Heat-bath dynamics of the 3-state Potts chain

Each site of an infinite chain has one of the colours a, b, c. A configuration's weight has a factor 1/4 for each pair of equal neighbours and 2 for each a. At rate 1 each site is redrawn given all the others. Bound the generator's gap Δ in equilibrium.

All bounds are rounded outwards (lower ones down, upper ones up). The percentage width comes from the printed bounds, as does the percentage after “at least”, which is rounded down.

Minus the generator is H = Σhᵢ, with projectors hᵢ = 1 − (conditional average over site i). In each context, with a dot for that site, the odds of a:b:c are
1:8:8 in a·a
2:1:4 in a·b b·a
2:4:1 in a·c c·a
32:1:16 in b·b
8:1:1 in b·c c·b
32:16:1 in c·c

Path coupling gives Δ ≥ κ if a one-site difference between two copies always heals faster, by κ, than it spreads. The difference heals at rate 1, and spreads at the total variation by which it shifts a neighbour's law. When the site beyond is a, b, c, that is:
difference | either side | worst total
a/b | 39/119, 18/49, 18/35 | 36/35
a/c | 39/119, 18/35, 18/49 | 36/35
b/c | 3/7, 111/490, 111/490 | 6/7
So κ = 1 − 36/35 = −1/35, which fails.

H² is H plus anticommutators, and only nearby ones can be negative. They obey {hᵢ,hⱼ} ≥ −c(hᵢ + hⱼ), with c the largest canonical correlation below 1 between the two sites, given the rest. The leading cases, one for each nonzero value:
context | joint weights | c²
a··a | [[1,8,8], [8,4,16], [8,16,4]] | (14161x − 729)(49x − 9) = 0, x = 9/49
a··b | [[4,2,8], [32,1,16], [32,4,4]] | 0.1304
b··b | [[64,32,128], [32,1,16], [128,16,16]] | 0.2493
b··c | [[16,32,8], [8,1,1], [32,16,1]] | 0.1636
So c ≤ 1/2: H² ≥ (1 − 2c)H just fails.

The transfer matrix on a, b, c is [[2,4,4], [8,1,4], [8,4,1]]/4. From (4x + 3)(8x² − 14x − 27) = 0 its top eigenvalue is (7 + √265)/8, with left vector (1, 0.6025, 0.6025) and right (1, 1.205, 1.205). Unrounded, these give P(aa) = 0.070, P(ab) = 0.169, P(ac) = 0.169, P(ba) = 0.169, P(bb) = 0.025, P(bc) = 0.102, P(ca) = 0.169, P(cb) = 0.102, P(cc) = 0.025.

Upper bounds. A test function Σₓe^(ikx)uₓ gives Δ ≤ f/S, its Dirichlet form over its variance, per site. Below, [w] is 1 where the string w occurs and 0 elsewhere. For u = [a] at k = π, f sums probability × rate × |change|² over one direction of each move that contributes: a(b→a)a 0.0963 × 1/17 × 1; a(b→a)b 0.0145 × 2/7 × 1; a(b→a)c 0.0580 × 2/7 × 1; a(c→a)a 0.0963 × 1/17 × 1; a(c→a)b 0.0580 × 2/7 × 1; a(c→a)c 0.0145 × 2/7 × 1; b(b→a)a 0.0145 × 2/7 × 1; b(b→a)b 0.00219 × 32/49 × 1; b(b→a)c 0.00874 × 4/5 × 1; b(c→a)a 0.0580 × 2/7 × 1; b(c→a)b 0.0350 × 32/49 × 1; b(c→a)c 0.00874 × 4/5 × 1; c(b→a)a 0.0580 × 2/7 × 1; c(b→a)b 0.00874 × 4/5 × 1; c(b→a)c 0.0350 × 32/49 × 1; c(c→a)a 0.0145 × 2/7 × 1; c(c→a)b 0.00874 × 4/5 × 1; c(c→a)c 0.00219 × 32/49 × 1. S is the Fourier sum of the covariances at all distances, and both come from unrounded values. The best few distinct bounds from each length of string, with k the best multiple of π/2 or π/3 for each u:
u | mean | covariance at distance 0, 1, … | k | S | f | Δ ≤
[a] | 0.408 | 0.242, −0.0963, 0.0384 | π | 0.562 | 0.171 | 0.305
[b] | 0.296 | 0.208, −0.0622, 0.0194 | π | 0.3913 | 0.1670 | 0.427
[a] − [b] | 0.112 | 0.691, −0.255, 0.0962 | π | 1.515 | 0.5085 | 0.336
[b] − [c] | 0 | 0.592, −0.153, 0.0393 | π | 1.0034 | 0.49745 | 0.496
[ab] | 0.169 | 0.140, −0.0285, 0.0114 | π | 0.2352 | 0.1556 | 0.662
[bc] | 0.102 | 0.0914, −0.0104, 0.00166 | π | 0.1148 | 0.1143 | 0.996
[aba] | 0.0963 | 0.0871, −0.00928, 0.0135 | π | 0.1504 | 0.1341 | 0.892
[bab] | 0.0699 | 0.0650, −0.00489, 0.0116 | π | 0.108 | 0.115 | 1.07
Optimizing u on 2, 3, 4, 5 sites (6, 18, 54, 162 parameters, 0.1 s) gives Δ ≤ 0.3041, 0.30022, 0.30015, 0.30015 at k = π.

Lower bounds. Let εₘ be the least nonzero level of m consecutive terms with the worst fixed boundary. Terms more than 1 apart commute, so their products are ≥ 0, and ‖h‖ ≤ 1. Squaring the block and adding its translates, as Knabe did, then gives Δ ≥ (mεₘ − 1)/(m − 1). Gosset and Mozgunov's weights j(m + 1 − j) on the terms give (35/32)(ε₅ − 1/7) at m = 5. A semidefinite program also finds a γ for which H² − γH splits into positive m-term pieces and positive distant products, so Δ ≥ γ.
m | largest matrix | εₘ ≥ | that boundary | Knabe | Gosset–Mozgunov | unknowns in the program | γ | seconds
2 | 9 | 0.5007 | b…b | 0.0014 | 0.0014 | 27 | 0.237 | 0.05
3 | 27 | 0.4505 | b…c | 0.175 | 0.209 | 324 | 0.2947 | 0.1
4 | 81 | 0.3996 | b…b | 0.199 | 0.237 | 3159 | 0.29988 | 8
5 | 243 | 0.3750 | b…c | 7/32 | 0.253 | – | not run | 0.2

So 0.29988 ≤ Δ ≤ 0.30015, a width of 0.090% of the upper bound. The level ε₅ exceeds Δ by at least 24%.